Completing the square for a linear-plus-quartic potential on the line

(a) A particle on the line has H = −d²/dx² + V with V = x⁴ − |x|/4 (ħ²/2m = 1). E₀ is its lowest energy. Bound E₀ from below by factorizing H, and from above by a trial state.
(b) As in (a), with V = x⁴ − |x|.
(c) As in (a), with V = x⁴ − 4|x|.

Bounds are rounded outwards (lower ones down, upper ones up). Gaps, and the percentages by which bounds miss, come from the rounded numbers as printed.

(a) The ground state has no node, so work among even states. By symmetry all formulas are written for x > 0.

For real W(x), integrating ‖ψ′ + Wψ‖² by parts gives H = A†A + U, with A = d/dx + W and U = V + W′ − W² (W(0) = 0 leaves no boundary term). As A†A ≥ 0, E₀ ≥ inf U, and a number lies under U if the difference can be written with no negative term.

With W = ax, U = x⁴ − a²x² − x/4 + a, and inf U is largest near a = 0.943. For W = x,
  W′ = 1 and W² = x²
  U = x⁴ − x² − x/4 + 1
  U − 9/16 = x⁴ − x² − x/4 + 7/16 = (x² − 7/12)² + (1/6)(x − 3/4)² + 1/288 ≥ 0
so E₀ ≥ 9/16 > 0.562.

With W = bx² + ax, U = (1 − b²)x⁴ − 2abx³ − a²x² + (2b − 1/4)x + a, and inf U is largest near a = 0.833 and b = 0.432. For W = 19x²/40 + 33x/40,
  W′ = 19x/20 + 33/40 and W² = 361x⁴/1600 + 627x³/800 + 1089x²/1600
  U = 1239x⁴/1600 − 627x³/800 − 1089x²/1600 + 7x/10 + 33/40
  U − 33/40 = x(x − 1)²(1239x/1600 + 999/1600) + (9/64)x(x − 11/15)² ≥ 0
so E₀ ≥ 33/40 = 0.825.

Upper bound. The mean energy of any trial state is at least E₀. The state ψ = e^(−a²x²/2) has ⟨xⁿ⁺²⟩/⟨xⁿ⟩ = (n + 1)/(2a²) and ⟨x⟩ = 1/(√π·a), and kinetic energy a²/2. So ⟨H⟩ = a²/2 + 3/(4a⁴) − 1/(4√π·a), which has a minimum near a = 1.18, and a = 5/4 gives E₀ ≤ 25/32 + 192/625 − 1/(5√π) < 0.976.

So 0.825 ≤ E₀ ≤ 0.976, a gap of 15% of the zero-point energy (1.01). Numerically (uncertified) E₀ ≈ 0.9373. On the same scale the lower bounds 0.562 and 0.825 miss it by 37% and 11%, and the upper by 3.8%. In the numerical state, and for the last W, ⟨A†A⟩ makes up 3% of E₀ − 33/40 and ⟨U − 33/40⟩ the other 97%.

(b) With W = ax, U = x⁴ − a²x² − x + a, and inf U is largest near a = 0.793. For W = x,
  W′ = 1 and W² = x²
  U = x⁴ − x² − x + 1
  U + 3/50 = x⁴ − x² − x + 53/50 = (x² − 4/5)² + (3/5)(x − 5/6)² + 1/300 ≥ 0
so E₀ ≥ −3/50 = −0.06.

With W = bx² + ax, U = (1 − b²)x⁴ − 2abx³ − a²x² + (2b − 1)x + a, and inf U is largest near a = 0.486 and b = 0.672. For W = 17x²/25 + 12x/25,
  W′ = 34x/25 + 12/25 and W² = 289x⁴/625 + 408x³/625 + 144x²/625
  U = 336x⁴/625 − 408x³/625 − 144x²/625 + 9x/25 + 12/25
  U − 12/25 = x(x − 1)²(336x/625 + 8/25) + (64/625)x(x − 5/8)² ≥ 0
so E₀ ≥ 12/25 = 0.48.

Upper bound. The state ψ = e^(−a²x²/2) has ⟨xⁿ⁺²⟩/⟨xⁿ⟩ = (n + 1)/(2a²) and ⟨x⟩ = 1/(√π·a), and kinetic energy a²/2. So ⟨H⟩ = a²/2 + 3/(4a⁴) − 1/(√π·a), which has a minimum near a = 1.14, and a = 6/5 gives E₀ ≤ 18/25 + 625/1728 − 5/(6√π) < 0.612.

So 0.480 ≤ E₀ ≤ 0.612, a gap of 13% of the zero-point energy (1.03). Numerically (uncertified) E₀ ≈ 0.5529. On the same scale the lower bounds −0.060 and 0.480 miss it by 60% and 7.1%, and the upper by 5.7%. In the numerical state, and for the last W, ⟨A†A⟩ makes up 3% of E₀ − 12/25 and ⟨U − 12/25⟩ the other 97%.

(c) With W = ax², U = (1 − a²)x⁴ + (2a − 4)x, and inf U is largest near a = 0.732. For W = 2x²/3,
  W′ = 4x/3 and W² = 4x⁴/9
  U = 5x⁴/9 − 8x/3
  U + 32/15 = 5x⁴/9 − 8x/3 + 32/15 = (5/9)(x² − 6/5)² + (4/3)(x − 1)² ≥ 0
so E₀ ≥ −32/15 > −2.14.

With W = bx² + ax, U = (1 − b²)x⁴ − 2abx³ − a²x² + (2b − 4)x + a, and inf U is largest near a = −0.422 and b = 1.00. For W = x² − x/2,
  W′ = 2x − 1/2 and W² = x⁴ − x³ + x²/4
  U = x³ − x²/4 − 2x − 1/2
  U + 9/5 = x³ − x²/4 − 2x + 13/10 = x(x − 1)² + (7/4)(x − 6/7)² + 1/70 ≥ 0
so E₀ ≥ −9/5 = −1.8.

Upper bound. The state ψ = e^(−a²x²/2) has ⟨xⁿ⁺²⟩/⟨xⁿ⟩ = (n + 1)/(2a²) and ⟨x⟩ = 1/(√π·a), and kinetic energy a²/2. So ⟨H⟩ = a²/2 + 3/(4a⁴) − 4/(√π·a), which has a minimum near a = 0.979, and a = 1 gives E₀ ≤ 1/2 + 3/4 − 4/√π = 5/4 − 4/√π < −1.00.

So −1.80 ≤ E₀ ≤ −1.00, a gap of 47% of the zero-point energy (1.72). Numerically (uncertified) E₀ ≈ −1.281. On the same scale the lower bounds −2.14 and −1.80 miss it by 50% and 30%, and the upper by 16%. In the numerical state, and for the last W, ⟨A†A⟩ makes up 5% of E₀ + 9/5 and ⟨U + 9/5⟩ the other 95%.